Weighted clusters for the spin-1/2 Heisenberg model in a field on the checkerboard lattice, J = (1, 0.8), h = 2

Spins 1/2 sit on the infinite checkerboard lattice (a square lattice with both diagonals in every other square). Its 2D cell has two sites (A1, A2), and A2(1,0) is A2 shifted by (1,0) cells. Each cell's six bonds form two symmetry classes:
class 1, J₁ = 1: A1–A2, A1–A2(1,0), A1–A2(0,1), A1–A2(1,1) (making a connected net)
class 2, J₂ = 0.8: A1–A1(0,1), A2–A2(1,0) (making chains)
H = Σ J Sᵢ·Sⱼ − h Σ Sᶻᵢ counts each bond once, with h = 2 and ħ = 1. Bound the ground-state energy per site, e.

Bounds are rounded outwards (lower ones down, upper ones up), and a tiny safety margin can shift even round values. Unless stated otherwise, gaps and percentages come from the printed numbers.

Let c₁, c₂ be the means of ⟨S·S⟩ over each class and m that of ⟨Sᶻ⟩ over the sites. Then e = 2c₁ + 0.8 c₂ − 2m. Let each bond take the field (5/14)|J| from each end. One bond splits by its total Sᶻ, with levels −0.75, 0.25, −3/28, 17/28 in class 1; −0.6, 0.2, −3/35, 17/35 in class 2. Term by term, e ≥ −2 × 0.75 − 0.6 = −2.1000.

Any state bounds e from above. These repeat a unit along the given cell vectors, perhaps with commuting or disjoint gates on top, so that interval arithmetic can evaluate them on the infinite lattice.
optimized unit | repeated by | e ≤
two unentangled spins | (1,0) (0,1) | −0.55 + 10⁻⁶
two spins with 6 commuting gates exp(−iθSᶻSᶻ), one a bond, in local axes | (1,0) (0,1) | −0.6474
one 16-site cluster | (2,−2) (1,3) | −0.6617
one 16-site cluster joined by three 4-site gates | (2,2) (2,−2) | −0.6802

For Anderson's cluster bound, spread one cell's total couplings, 4 for c₁, 1.6 for c₂ and −4 for m, over the matching terms in a cluster, to make an operator W. Averaged over its symmetry copies, ⟨W⟩ = 2e in the ground state, so e ≥ λ/2 for its lowest eigenvalue λ. The weights can be tuned, and other terms added with weights that cancel over equivalent places, since neither changes that average. These are six of 50 clusters tried with tuned weights, each the best trade-off of bound and simplicity in its size range, except V, picked as a weaker contrast:
I, A1 with four of its six neighbours: A1, A2, A2(1,0), A1(0,−1), A2(0,1)
II, A1 with its six neighbours: A1, A1(0,1), A1(0,−1), A2, A2(1,0), A2(0,1), A2(1,1)
III, A1 with its six neighbours and two further sites: A1, A2, A2(1,0), A1(0,−1), A2(0,1), A2(1,1), A1(0,1), A1(−1,0), A1(−1,−1)
IV, a class-1 square with its eight neighbours: A1, A2, A1(−1,0), A2(0,1), A1(0,1), A1(0,−1), A2(1,0), A2(−1,0), A1(−1,1), A1(−1,−1), A2(1,1), A2(−1,1)
V, a tetrahedron with eight of its twelve neighbours: A1, A2, A1(0,−1), A2(1,0), A1(1,0), A1(−1,0), A2(0,1), A2(0,−1), A1(1,−1), A1(−1,−1), A2(1,1), A2(1,−1)
VI, a class-1 square with its eight neighbours and two further sites: A1, A2, A1(−1,0), A2(0,1), A1(0,−1), A1(−1,−1), A2(1,0), A2(−1,0), A1(0,1), A1(−1,1), A2(1,1), A2(−1,1), A1(1,0), A1(−2,0)

The table has certified lower bounds on e, with the number of free weights in brackets. The gap is from a row's best bound to the best trial state's energy, relative to that energy's magnitude, 0.6802.
cluster | sites | bonds by class | equal weights | tuned weights | added pair terms | added three-site terms | gap | seconds
I | 5 | 5+2 | −0.9001 | −0.7920 (9) | −0.7910 (19) | −0.7903 (34) | 16% | 0.1
II | 7 | 8+4 | −0.8339 | −0.7491 (4) | −0.7474 (8) | −0.7458 (15) | 9.6% | 0.5
III | 9 | 11+5 | −0.8821 | −0.7379 (22) | −0.7288 (78) | not run | 7.1% | 1
IV | 12 | 16+8 | −0.8331 | −0.7222 (3) | −0.7143 (11) | −0.7109 (41) | 4.5% | 5
V | 12 | 16+6 | −0.8638 | −0.7337 (4) | −0.7272 (12) | −0.7180 (42) | 5.6% | 8
VI | 14 | 20+8 | −0.8246 | −0.7207 (9) | −0.7126 (43) | not run | 4.8% | 14
On IV, tuned weights close 73% of the gap from −0.8331, added pair terms 5.2% and added three-site terms 2.2%.

Number the sites of IV from 1 to 12. Each row's terms share its weight evenly.
for | terms | equal weight | mean in a ground state of that W | tuned weight
c₁ | 1–2, 1–4, 2–3, 3–4 | 1 | −0.272 | 1.613
c₁ | 1–7, 1–11, 2–6, 2–10, 3–8, 3–12, 4–5, 4–9 | 2 | −0.280 | 1.904
c₁ | 5–11, 6–7, 8–10, 9–12 | 1 | 0.184 | 0.483
c₂ | 1–5, 1–6, 2–7, 2–8, 3–9, 3–10, 4–11, 4–12 | 1.6 | −0.011 | 1.6
m | 1, 2, 3, 4 | −4/3 | −0.111 | −2.612
m | 5, 6, 7, 8, 9, 10, 11, 12 | −8/3 | 0.431 | −1.388
Equal weights let m be −0.111 on site 1 but 0.431 on the equivalent site 5. Tuning gives these two terms the weights −0.65 and −0.17, and both means become 0.175 in a mixture of the tuned W's lowest states. For total Sᶻ = −1, 0, 1, 2, 3, W's lowest levels are −1.3011, −1.3730, −1.4446, −1.4443, −1.4364, and no other sector goes below the least of them. With these rounded weights, interval Cholesky factorization proves W ≥ −1.4446, so e ≥ −0.7223. The table's −0.7222 comes from a separate certificate, with the weights tuned to seven decimals.

That optimum still tells apart operators that the lattice makes equivalent. Added terms equalize the sets (a), (b) and (c) in turn, each the best of up to four tried, using four of the eight further free weights.
set | added terms | mean just before its turn | weight
(a) | Sᶻ₁Sᶻ₈, Sᶻ₁Sᶻ₁₂, Sᶻ₃Sᶻ₇, Sᶻ₃Sᶻ₁₁, Sᶻ₂Sᶻ₅, Sᶻ₄Sᶻ₆, Sᶻ₂Sᶻ₉, Sᶻ₄Sᶻ₁₀ | 0.023 | −0.207
(a) | Sᶻ₅Sᶻ₇, Sᶻ₅Sᶻ₁₂, Sᶻ₆Sᶻ₈, Sᶻ₆Sᶻ₁₁, Sᶻ₈Sᶻ₉, Sᶻ₉Sᶻ₁₁, Sᶻ₇Sᶻ₁₀, Sᶻ₁₀Sᶻ₁₂ | 0.069 | 0.207
(b) | SˣSˣ + SʸSʸ on 1–3, 2–4 | 0.136 | −0.146
(b) | SˣSˣ + SʸSʸ on 5–9, 6–10, 7–11, 8–12 | 0.227 | 0.146
(c) | Sᶻ₁Sᶻ₂, Sᶻ₁Sᶻ₄, Sᶻ₂Sᶻ₃, Sᶻ₃Sᶻ₄ | −0.033 | 0.253
(c) | Sᶻ₁Sᶻ₇, Sᶻ₁Sᶻ₁₁, Sᶻ₃Sᶻ₈, Sᶻ₃Sᶻ₁₂, Sᶻ₄Sᶻ₅, Sᶻ₂Sᶻ₆, Sᶻ₄Sᶻ₉, Sᶻ₂Sᶻ₁₀ | −0.037 | −0.427
(c) | Sᶻ₅Sᶻ₁₁, Sᶻ₆Sᶻ₇, Sᶻ₉Sᶻ₁₂, Sᶻ₈Sᶻ₁₀ | −0.028 | 0.174
The six earlier weights are now 1.489, 2.117, 0.394, 1.6, −2.565, −1.435. With this rounding, W ≥ −1.4315, so e ≥ −0.7158, a gain of 0.0065. With unrounded weights, the three steps bring 36%, 52% and 12% of the gain. The table's −0.7143 comes from a separate certificate, with all eleven free weights tuned to seven decimals.

The best lower bound is the table's entry for IV with added three-site terms, whose certificate isn't printed. So −0.7109 ≤ e ≤ −0.6802, which is 0.1302 to 0.1609 below the unentangled state's −0.55. Diagonalizing 16 sites with periods (2,2) (2,−2) gives an uncertified −0.7000.
uncertified mean | optimum of cluster IV | best trial state | difference × coefficient in e
c₁ | −0.2242 | −0.2306 | −0.0128
c₂ | 0.1358 | 0.1845 | 0.0390
m | 0.1855 | 0.1833 | 0.0044
The last column adds up to 0.0306, which differs from cluster IV's gap of 0.0307 owing to rounding.

Retuning cluster IV, without added terms, at other values of h gives these bounds, beside its uncertified means:
h | e ≥ | c₁ | c₂ | m
0.5 | −0.5679 | −0.33 | 0.13 | 0.03
1 | −0.5948 | −0.32 | 0.14 | 0.07
1.5 | −0.6449 | −0.28 | 0.15 | 0.13
2.5 | −0.8265 | −0.16 | 0.13 | 0.25
3 | −0.9612 | −0.09 | 0.06 | 0.28
4 | −1.3001 | 0.18 | 0.25 | 0.47
Used as a trial state at another h, the original ground state has energy e + (−m)(h − 2), which can't be below that row's bound. Since e ≤ −0.6802, h = 3 gives m ≤ (−0.9612 + 0.6802)/(−1) ≤ 0.281 and h = 1 gives m ≥ (−0.5948 + 0.6802)/1 ≥ 0.085.